Rotating before bounding: seven Pauli strings on four qubits

Each site has a spin ½ with Pauli matrices X, Y, Z, and a string is a product of these. Enclose the lowest eigenvalue E₀ of
  (a) H = 2Z₁Z₄ + 4X₂Z₃ − 2Y₂Y₃ + 3Z₂X₄ − 2Z₃Z₄ + 3X₃Y₄ + X₁X₂X₄
  (b) H = 2Z₁Z₄ + 2X₂Z₃ − Y₂Y₃ + 2Z₂X₄ + Z₃Z₄ + X₃Y₄ + 2X₁X₂X₄

Bounds, including intermediate ones, are rounded outwards (lower ones down, upper ones up). Percentages come from the rounded numbers as printed.

(a) A sum Σ aP of mutually anticommuting strings squares to Σ a², so it is at least −√(Σ a²). Splitting the terms into such groups,
  4X₂Z₃ + 3Z₂X₄ + 3X₃Y₄ ≥ −√(16 + 9 + 9) = −√34
  −2Y₂Y₃ + X₁X₂X₄ − 2Z₃Z₄ ≥ −√(4 + 1 + 4) = −3
  2Z₁Z₄ ≥ −2
and E₀ ≥ −5 − √34 ≥ −10.8310.

A unitary U = exp(iθG/2) keeps the spectrum but changes this bound, so G and θ can be chosen to improve it. A string P that anticommutes with G becomes U†PU = cP + i·sPG, where c = cos θ and s = sin θ. G = Z₁Z₂Y₄ with c = 0.96, s = 0.28 sends
  2Z₁Z₄ → 1.92Z₁Z₄ + 0.56Z₂X₄, 4X₂Z₃ → 3.84X₂Z₃ + 1.12Z₁Y₂Z₃Y₄, −2Y₂Y₃ → −1.92Y₂Y₃ + 0.56Z₁X₂Y₃Y₄, 3Z₂X₄ → 2.88Z₂X₄ − 0.84Z₁Z₄, −2Z₃Z₄ → −1.92Z₃Z₄ − 0.56Z₁Z₂Z₃X₄, X₁X₂X₄ → 0.96X₁X₂X₄ + 0.28Y₁Y₂Z₄
and gives H′ = 1.08Z₁Z₄ + 3.44Z₂X₄ + 3.84X₂Z₃ + 1.12Z₁Y₂Z₃Y₄ − 1.92Y₂Y₃ + 0.56Z₁X₂Y₃Y₄ − 1.92Z₃Z₄ − 0.56Z₁Z₂Z₃X₄ + 3X₃Y₄ + 0.96X₁X₂X₄ + 0.28Y₁Y₂Z₄.

Grouping again,
  3.84X₂Z₃ + 3.44Z₂X₄ + 3X₃Y₄ ≥ −5.965
  −1.92Y₂Y₃ + 0.96X₁X₂X₄ − 1.92Z₃Z₄ + 1.12Z₁Y₂Z₃Y₄ ≥ −3.091
  −0.56Z₁Z₂Z₃X₄ + 1.08Z₁Z₄ + 0.28Y₁Y₂Z₄ + 0.56Z₁X₂Y₃Y₄ ≥ −1.369
so E₀ ≥ −10.425.

For an upper bound, use the original H and start from the uniform mixture with X₂Z₃ = Z₁Z₄ = −1, Y₂Y₃ = 1. Apply U in turn for
  G = Y₂X₃Z₄, c₁ = 21/29, s₁ = −20/29
  G = X₂Y₃Y₄, c₂ = 12/13, s₂ = −5/13
  G = Z₁Z₂Y₄, c₃ = 24/25, s₃ = −7/25
  G = X₁Z₂Y₃X₄, c₄ = 12/13, s₄ = −5/13
Only products of the fixed strings have nonzero means in the starting state, so ⟨Z₁Z₄⟩ = ⟨X₂Z₃⟩ = −c₂c₃ = −288/325, ⟨Y₂Y₃⟩ = c₁c₂c₃c₄ = 72576/122525, ⟨Z₂X₄⟩ = c₂s₃ = −84/325, ⟨Z₃Z₄⟩ = −s₁c₃ = 96/145, ⟨X₃Y₄⟩ = s₂ = −5/13, ⟨X₁X₂X₄⟩ = c₁c₂c₃s₄ = −6048/24505. This gives ⟨H⟩ = 2·(−288/325) + 4·(−288/325) − 2·(72576/122525) + 3·(−84/325) − 2·(96/145) + 3·(−5/13) − 6048/24505 ≤ −10.0017.

Hence −10.425 ≤ E₀ ≤ −10.0017, a gap of 4.2% of the trial energy's depth below the spectrum's mean (at 0). Numerically (uncertified) E₀ ≈ −10.0473, so the lower bound has 89% of the slack.

(b) Grouping the terms,
  −Y₂Y₃ + 2X₁X₂X₄ + 2Z₂X₄ + Z₃Z₄ ≥ −√(1 + 4 + 4 + 1) = −√10
  2Z₁Z₄ + X₃Y₄ ≥ −√(4 + 1) = −√5
  2X₂Z₃ ≥ −2
and E₀ ≥ −2 − √5 − √10 ≥ −7.3984.

G = Y₂Z₃X₄ with c = 0.6, s = 0.8 sends
  2Z₁Z₄ → 1.2Z₁Z₄ − 1.6Z₁Y₂Z₃Y₄, 2X₂Z₃ → 1.2X₂Z₃ − 1.6Z₂X₄, −Y₂Y₃ → −0.6Y₂Y₃ + 0.8X₃X₄, 2Z₂X₄ → 1.2Z₂X₄ + 1.6X₂Z₃, Z₃Z₄ → 0.6Z₃Z₄ − 0.8Y₂Y₄, 2X₁X₂X₄ → 1.2X₁X₂X₄ − 1.6X₁Z₂Z₃
and gives H′ = 1.2Z₁Z₄ − 1.6Z₁Y₂Z₃Y₄ + 2.8X₂Z₃ − 0.4Z₂X₄ − 0.6Y₂Y₃ + 0.8X₃X₄ + 0.6Z₃Z₄ − 0.8Y₂Y₄ + X₃Y₄ + 1.2X₁X₂X₄ − 1.6X₁Z₂Z₃.

Grouping again,
  2.8X₂Z₃ − 1.6X₁Z₂Z₃ + 0.8X₃X₄ − 0.8Y₂Y₄ ≥ −3.418
  −0.6Y₂Y₃ + 1.2X₁X₂X₄ − 0.4Z₂X₄ + 0.6Z₃Z₄ ≥ −1.524
  1.2Z₁Z₄ + X₃Y₄ − 1.6Z₁Y₂Z₃Y₄ ≥ −2.237
so E₀ ≥ −7.179.

For an upper bound, use the original H and start from the uniform mixture with X₂Z₃ = Z₁Z₄ = Z₃Z₄ = −1. Apply U in turn for
  G = X₁X₂Z₃Y₄, c₁ = 3/5, s₁ = −4/5
  G = Y₂Z₃X₄, c₂ = 24/25, s₂ = 7/25
  G = Y₂X₃Z₄, c₃ = 21/29, s₃ = −20/29
  G = Z₁X₃X₄, c₄ = 40/41, s₄ = 9/41
Then ⟨Z₁Z₄⟩ = ⟨X₂Z₃⟩ = −c₂c₄ = −192/205, ⟨Y₂Y₃⟩ = −c₁c₂s₃c₄ = 2304/5945, ⟨Z₂X₄⟩ = −s₂ = −7/25, ⟨Z₃Z₄⟩ = −c₁c₂c₃ = −1512/3625, ⟨X₃Y₄⟩ = −c₂s₄ = −216/1025, ⟨X₁X₂X₄⟩ = s₁c₂c₄ = −768/1025. This gives ⟨H⟩ = 2·(−192/205) + 2·(−192/205) − 2304/5945 + 2·(−7/25) − 1512/3625 − 216/1025 + 2·(−768/1025) ≤ −6.8202.

Hence −7.179 ≤ E₀ ≤ −6.8202, a gap of 5.3% of the trial energy's depth below the spectrum's mean (at 0). Numerically E₀ ≈ −6.8336, so the lower bound has 96% of the slack.